A massless particle in a double Gaussian well in one dimension: local-energy bounds for a nonlocal operator

In the continuum in one dimension (ħ = c = 1), H = |p| + V(r), where |p| = √(−∇²), r = |x| and V = −15e^(−r²) + 100e^(−4r²). Bound the lowest level E for even parity and odd parity. Gaps are relative to the binding energy.

Bounds are rounded outwards (lower ones down, upper ones up). Gaps come from the printed numbers.

Dividing out x turns the odd sector into the radial problem in D = 3 dimensions, and the even one has D = 1. The kernel of |p| is negative off the diagonal, so Barta's inequality survives: E ≥ inf L, with L = V + (|p|ψ)/ψ, for any positive ψ. Take ψ = z^h Q(z), with z = a²/(a² + r²), h = (D + 1)/2 and a polynomial Q. Since z^h is the Poisson kernel, |p| acts on it by a derivative in a, and further derivatives give |p|z^(h+j) = z^h Tⱼ(z)/a, with T₀ = 2hz − 1 and Tⱼ₊₁ = Tⱼ + [Tⱼ/2 − (1 − z)(hTⱼ + zTⱼ′)]/(h + j). For each number of terms, a is chosen anew and linear programs choose Q, which is rounded to integers, and interval arithmetic proves each infimum. The tables show L at a few radii, the Ritz upper bound from the same functions, and the gap between the two bounds.

For even parity, D = 1, and the recursion starts with T₀ = −1 + 2z, T₁ = −1/2 − 2z + 4z², T₂ = −3/8 − 3z/4 − 3z² + 6z³ and T₃ = −5/16 − z/2 − z² − 4z³ + 8z⁴.
- a = 2 and Q = 1 give L = V + (−1 + 2z)/2 ≥ −3.5, tightest at r ≈ 1.1. This ψ has ⟨|p|⟩ = 1/4 and ⟨V⟩ ≈ 19.619.
- a = 1 and Q = 90 − 89z give L = V + (−91 + 716z − 712z²)/(2Q) ≥ −2.9, tightest at r ≈ 1.1.
- a = 0.8 and Q = 15 − 35z + 21z² give L = V + (−215 + 3370z − 8120z² + 5040z³)/(32Q) ≥ −2.7, tightest at r ≈ 1.1.
- a = 1 and Q = 1 + 29z − 70z² + 41z³ give L = V + (−33 − 384z + 4560z² − 9344z³ + 5248z⁴)/(16Q) ≥ −2.4, tightest at r ≈ 1.1.
- a = 1 and Q = 63 − 812z + 4460z² − 10063z³ + 9824z⁴ − 3471z⁵ give L ≥ −1.64, tightest at r ≈ 1.1 and 2.1.
terms | L(0.25) | L(0.8) | L(1.5) | L(3) | L(8) | lower | upper | gap | lower bound's time
1 | 64.27 | 0.18 | −1.43 | −0.19 | −0.44 | −3.5 | 19.869 | 2270% | 5 ms
2 | 59.95 | 0.95 | −1.07 | −0.17 | −0.45 | −2.9 | 1.028 | 381% | 90 ms
3 | 59.57 | 0.62 | −0.86 | −0.06 | −0.39 | −2.7 | −0.450 | 218% | 0.1 s
4 | 60.15 | 0.95 | −0.80 | −0.67 | −1.66 | −2.4 | −0.553 | 179% | 0.2 s
6 | 67.65 | 0.70 | −1.11 | −0.45 | −0.15 | −1.64 | −0.894 | 72% | 1.7 s
With up to eight terms Ritz reaches −1.001, which leaves a gap of 62% of the binding energy, itself about 1.03.

For odd parity, D = 3, and the recursion starts with T₀ = −1 + 4z, T₁ = −1/4 − 2z + 6z², T₂ = −1/8 − z/2 − 3z² + 8z³ and T₃ = −5/64 − z/4 − 3z²/4 − 4z³ + 10z⁴.
- a = 1.5 and Q = 1 give L = V + (−2 + 8z)/3 ≥ −2.7, tightest at r ≈ 1.1. This ψ has ⟨|p|⟩ = 1 and ⟨V⟩ ≈ 4.8518.
- a = 1 and Q = 61 − 60z give L = V + (−46 + 364z − 360z²)/Q ≥ −2.4, tightest at r ≈ 1.1.
- a = 0.8 and Q = 8 − 21z + 14z² give L = V + (−45 + 670z − 1680z² + 1120z³)/(8Q) ≥ −2.1, tightest at r ≈ 1.1.
- a = 1 and Q = 1 + 12z − 34z² + 22z³ give L = V + (−47 − 272z + 5040z² − 11520z³ + 7040z⁴)/(32Q) ≥ −1.86, tightest at r ≈ 1.1.
- a = 1 and Q = 52 − 631z + 3242z² − 7186z³ + 7045z⁴ − 2521z⁵ give L ≥ −1.29, tightest at r ≈ 1.1 and 1.9.
terms | L(0.25) | L(0.8) | L(1.5) | L(3) | L(8) | lower | upper | gap | lower bound's time
1 | 65.72 | 1.23 | −0.90 | −0.14 | −0.58 | −2.7 | 5.852 | 973% | 5 ms
2 | 58.86 | 1.55 | −0.82 | −0.24 | −0.67 | −2.4 | 0.272 | 304% | 80 ms
3 | 68.37 | 1.07 | −0.54 | −0.14 | −0.62 | −2.1 | −0.484 | 184% | 0.1 s
4 | 68.69 | 0.883 | −0.475 | −0.577 | −1.329 | −1.86 | −0.5968 | 144% | 0.2 s
6 | 68.54 | 0.282 | −0.967 | −0.015 | −0.223 | −1.29 | −0.8028 | 55% | 1.5 s
With up to eight terms Ritz reaches −0.8627, which leaves a gap of 49% of the binding energy, itself about 0.879.

These bounds don't separate even parity from odd parity.